Ground-state energy of soft matter in 8 dimensions with the Hertzian repulsion max(0, 1 − r/2)^(5/2)

Identical classical particles lie in 8 dimensions at mean density 1, with the pair energy v(r) = max(0, 1 − r/2)^(5/2). They may coincide. Bound e₀, the infimum of the energy per particle e over all periodic configurations, with any cell and any number of particles in it.

Bounds are rounded outwards (lower ones down, upper ones up). Unless stated otherwise, gaps come from the printed bounds.

Poisson summation gives, for any smooth and rapidly falling radial h,
e = [ĥ(0) − h(0)]/2 + ½ Σ n (v − h)(r) + ½ Σ m ĥ(k),
where n is the mean number of partners at distance r, m ≥ 0 is the Bragg intensity at |k| > 0 (1 for each reciprocal vector of a lattice), and transforms use exp(−2πik·x). The first term is Cohn and Kumar's bound if h ≤ v and ĥ ≥ 0. Numerically v̂(0) = 11.70, and v̂ dips to −0.011 at k = 1.00, so h = v isn't allowed. The E₈ crystal has its first Bragg shell at 1.414, and putting that at the dip would take (1.414/1.00)⁸ = 16 particles per site.

The best trial crystal from a wider scan, and four of its rivals, with each pair on a site costing v(0) = 1. Both v and e use the unrounded r, and e covers all shells, with the tail bounded.
crystal | per site | first three r (n) on other sites | v(r) | e, at most
D₈ | 1 | 1.297 (112), 1.834 (1136), 2.246 (3136) | 0.0733, 0.00198, 0 | 5.24
D₈* | 5 | 1.334 (80), 1.886 (1840), 2.31 (2240) | 0.0641, 0.000778, 0 | 5.28
D₈* | 4 | 1.297 (64), 1.834 (1472), 2.246 (1792) | 0.0733, 0.00198, 0 | 5.31
A₈ | 2 | 1.344 (144), 1.901 (1512), 2.328 (4368) | 0.0615, 0.000543, 0 | 5.35
A₈* | 3 | 1.241 (54), 1.641 (216), 1.861 (720) | 0.0888, 0.0136, 0.00127 | 5.35

A certificate of degree 3. With x = 0.5πr² and y = πk²/0.5, the transform takes x, x², x³ times e⁻ˣ to 4 − y, 20 − 10y + y², 120 − 90y + 18y² − y³ times 0.5^(−4) e⁻ʸ. So
h = (0.679 + 0.0666x + 0.000935x² − 0.00517x³) e⁻ˣ has
ĥ = 0.5^(−4) (0.3437 + 0.38935y − 0.092125y² + 0.00517y³) e⁻ʸ.
Interval arithmetic proves h ≤ v and ĥ ≥ 0. It's nearly tight at r = 0.64 (v = 0.3813, h = 0.3788), r = 1.92 (v = 0.0003200, h = 0.0002817) and k = 1.28 (ĥ = 0.00012). With ĥ(0) = 5.4992 it gives e₀ ≥ 2.4.

Higher degrees, verified in the same way, with the best of five widths. Gaps are relative to the correlation energy, 0.61, by which the upper bound undercuts the 5.85 of uncorrelated particles. The shells (uncertified) are the first with a weight over 0.001 in the relaxed optimum, the cheapest n, m ≥ 0 that obey Poisson's formula to that degree. No configuration need have them.
degree | x/πr² | r (n) | k (m) | lower bound | gap | seconds (for that width)
3 | 0.5 | 0.64 (11), 1.925 (3289) | 1.28 (1047) | 2.55 | 441% | 0.05
7 | 1 | 0.475 (12.8), 1.899 (2542) | 1.042 (170), 1.538 (1201) | 3.96 | 210% | 0.06
15 | 1 | 0.465 (13.3), 1.896 (2402), 2.618 (1.67×10⁴) | 1.033 (168), 1.508 (1117) | 4.17 | 175% | 0.08
27 | 1 | 0.476 (13.6), 1.895 (2370), 2.585 (1.30×10⁴) | 1.031 (164), 1.505 (1051) | 4.18 | 174% | 0.1
41 | 1.5 | 0.476 (13.6), 1.894 (2367), 2.583 (1.28×10⁴) | 1.031 (164), 1.505 (1048) | 4.18 | 174% | 0.2
So 4.18 ≤ e₀ ≤ 5.24.

The gap, from unrounded values, shell by shell in the best trial state:
shell | n or m | share of gap
r = 1.297 | 112 | 55.5%
r = 1.834 | 1136 | 7.9%
r = 2.246 | 3136 | 33.7%
k = 1.091 | 16 | 1.3%
k = 1.542 | 368 | 0.5%
k = 1.889 | 448 | 0.2%
Farther shells supply 0.9%.

The last h also proves e₀ ≥ 4.58ρ − 0.4 at every density ρ.